Bounds from closed walks for the Hubbard model on the sodalite net at n = 1

Spin-½ electrons move on an infinite three-dimensional lattice with sites A, B, C, D, E and F in each cell. Each cell's bonds, with the far end's cell offset in brackets, are A–B, A–C, B–D, C–E, D–F, E–F, A–E(1,0,0), B–F(1,0,0), C–B(0,1,0), E–D(0,1,0), D–A(0,0,1), F–C(0,0,1). Each site has four bonds.

  H = −Σ_bonds t T_ij + Σ_sites U d_i,

with T_ij = Σ_σ (c†_iσ c_jσ + h.c.), n_i = n_i↑ + n_i↓ and d_i = n_i↑ n_i↓. Here t = 1 and U = 12. There is n = 1 electron per site, and e is the ground-state energy per site. What do closed walks prove about e and ⟨d⟩?

Bounds are rounded outwards (lower ones down, upper ones up). Gaps come from the printed bounds.

The Langer–Mattis bound. The lattice is bipartite, so averaging over particle–hole conjugation makes every ⟨n_iσ⟩ = ½. Then b_iσ = (2n_i,−σ − 1)c_iσ has {b, b†} = 1 and ⟨{c, b†}⟩ = 0, so c and b obey Pauli's principle as two orbitals would. Since d = (c†b + b†c)/4 + n_σ/2, H is quadratic in them apart from U/4 per site, and a level ε of the hopping matrix gives the block [[ε, 1.5], [1.5, 0]] for each spin. Filling the negative levels gives
  e ≥ 3 − avg √(ε² + 9),
where avg is the mean over that matrix's spectrum. The Fermi sea in a staggered magnetic field ±Δ has ⟨d_i⟩ = ¼ − m_i², m_i being its staggered shift of ⟨n_i↑⟩. With |U|m² ≥ 2Δm − Δ²/|U|,
  e ≤ 3 + Δ²/12 − avg √(ε² + Δ²).

At wave vector k the levels solve ε⁶ − 12ε⁴ + (4 cos k₁ + 4 cos k₂ + 4 cos k₃ + 4 cos(k₁ + k₂ + k₃))ε³ + (24 − 8 cos(k₁ + k₂) − 8 cos(k₁ + k₃) − 8 cos(k₂ + k₃))ε² − 8 + 2 cos 2k₁ + 8 cos(k₁ + k₂) + 8 cos(k₁ + k₃) − 4 cos(k₁ − k₃) − 4 cos(k₁ − k₂) + 2 cos 2k₂ + 8 cos(k₂ + k₃) − 4 cos(k₂ − k₃) + 2 cos 2k₃ − 4 cos(2k₁ + k₂ + k₃) − 4 cos(k₁ + 2k₂ + k₃) − 4 cos(k₁ + k₂ + 2k₃) + 2 cos(2k₁ + 2k₂ + 2k₃) = 0. Let w count the walks of j steps to each site. Then Σw², averaged over the start, is M_2j = avg ε^2j.
  From A (and likewise B, C, D, E and F), by j:
    1: 1 on D(0,0,−1), B, C, E(1,0,0). Σw² = 4.
    2: 4 on A; 2 on F(0,0,−1), F(1,0,0); 1 on E(0,−1,−1), C(0,−1,0), B(0,0,−1), D, E, B(0,1,0), C(1,0,0), D(1,1,0). Σw² = 32.
    3: 8 on 4 sites; 2 on 12 sites; 1 on 8 sites. Σw² = 312.
    4: 32 on A; 20 on F(0,0,−1), F(1,0,0); 13 on 8 sites; 4 on A(−1,0,−1), A(1,0,1); 3 on 16 sites; 2 on 8 sites; 1 on 8 sites. Σw² = 3392.
    5: 78 on 4 sites; 32 on 4 sites; 30 on 8 sites; 20 on 8 sites; 6 on 4 sites; 5 on 8 sites; 4 on 16 sites; 3 on 16 sites; 1 on 8 sites. Σw² = 39584.
    6: 312 on A; 216 on F(0,0,−1), F(1,0,0); 160 on 8 sites; 68 on A(−1,0,−1), A(1,0,1); 60 on 16 sites; 44 on 4 sites; 40 on 4 sites; 28 on 8 sites; 16 on 4 sites; 8 on 18 sites; 6 on 12 sites; 4 on 32 sites; 1 on 8 sites. Σw² = 485848.
So M_2 = 4, M_4 = 32, M_6 = 312, M_8 = 3392, M_10 = 39584 and M_12 = 485848.

In x = ε², the square root has negative even derivatives and positive odd ones. So Gauss's quadrature overestimates its mean, and Radau's, with an extra node at x = 0, underestimates it.
  One Gauss node, at M_2: e ≥ 3 − √(4 + 9) ≥ −0.6056.
  One Radau node, at M_4/M_2 = 8 with weight M_2²/M_4 = 0.5, and Δ = 5.7: 3 + 2.7075 − (0.5) × 5.7 − (0.5)√(8 + 32.49) gives e ≤ −0.3240.
More nodes are zeros of the orthogonal polynomials P_(j+1) = εP_j − a_j P_(j−1), with a_j = 4, 4, 3.5, 4.5, 76/21, 3685/798. Each sum is of weight × square root, and its bound is certified from unrounded values.
  Gauss, to M_6: 2x² − 23x + 28 = 0 at 1.38394 and 10.11606; 0.70041 × 3.22241 + 0.29959 × 4.37219 ≈ 3.56687, so e ≥ −0.5669.
  Radau, to M_8, Δ = 5.7: x² − 16x + 50 = 0 at 4.25834 and 11.74166; 0.36000 × 5.70000 + 0.46967 × 6.06204 + 0.17033 × 6.65069 ≈ 6.03197, so e ≤ −0.3244.
  Gauss, to M_10: 21x³ − 412x² + 1924x − 1064 = 0 at 0.63711, 6.24242 and 12.73951; 0.52475 × 3.10437 + 0.36767 × 3.90415 + 0.10758 × 4.66256 ≈ 3.56606, so e ≥ −0.5661.
  Radau, to M_12, Δ = 5.7: 266x³ − 6447x² + 44024x − 74894 = 0 at 2.55882, 8.10943 and 13.56859; 0.29522 × 5.70000 + 0.37371 × 5.92020 + 0.26533 × 6.37177 + 0.06574 × 6.78665 ≈ 6.03197, so e ≤ −0.3244.
Walks of 16, 24 or 32 steps give −0.5661 ≤ e ≤ −0.3244, in 0.1 s. By Radau's rule the lower formula is at most −0.5660.

Anderson's bound instead spreads one cell of H − μN over equivalent terms of an operator h on the sites A000 B000 C100 E100 F100 D110, numbered from 1, and takes its lowest level over all particle numbers. Sites are named by position, so B100 is site B of cell (1,0,0). The best weights, at μ = 6.15, round to
  h = −0.83(T_12 + T_25)/2 − 6.09(T_14 + T_45)/2 − 5.08(T_34 + T_46)/2 + 11.76(d_1 + d_5)/2 + 0.34 d_2 + 3.89(d_3 + d_6)/2 + 56.01 d_4 − 6.18(n_1 + n_5)/2 − 0.32 n_2 − 2.25(n_3 + n_6)/2 − 28.15 n_4.
With 0, 1, 2, … electrons the lowest levels are about 0.00, −29.32, −34.63, −37.26, −38.72, −39.70, −40.138, −40.00, −39.32, −38.17, −35.84, −30.82, −1.80. The proved minimum gives e ≥ [−40.1381 + 6.15 × 6]/6 ≥ −0.5397.
Below, U varies, and the best bounds' gap is relative to |upper bound|.
U | Langer–Mattis | cluster | upper bound | gap
3 | −1.1649 | −1.3858 | −0.9777 | 19%
6 | −0.8783 | −0.9799 | −0.6036 | 46%
12 | −0.5661 | −0.5397 | −0.3244 | 66%
24 | −0.3170 | −0.2508 | −0.1654 | 52%
48 | −0.1645 | −0.1157 | −0.0831 | 39%
The cluster is better at U = 12, 24 and 48. At large U the two formulas tend to −8/|U| and −4/|U|.

Thus, at U = 12, −0.5397 ≤ e ≤ −0.3244. The lower bound comes from the cluster, as worked above. Since e is concave in U with slope ⟨d⟩, the chord to U = 24 gives ⟨d⟩ ≥ (−0.2508 + 0.3244)/12 ≥ 0.006, and that to U = 6 gives ⟨d⟩ ≤ (−0.3244 + 0.8783)/6 ≤ 0.093. Uncertified, the lower formula's slope is 0.035.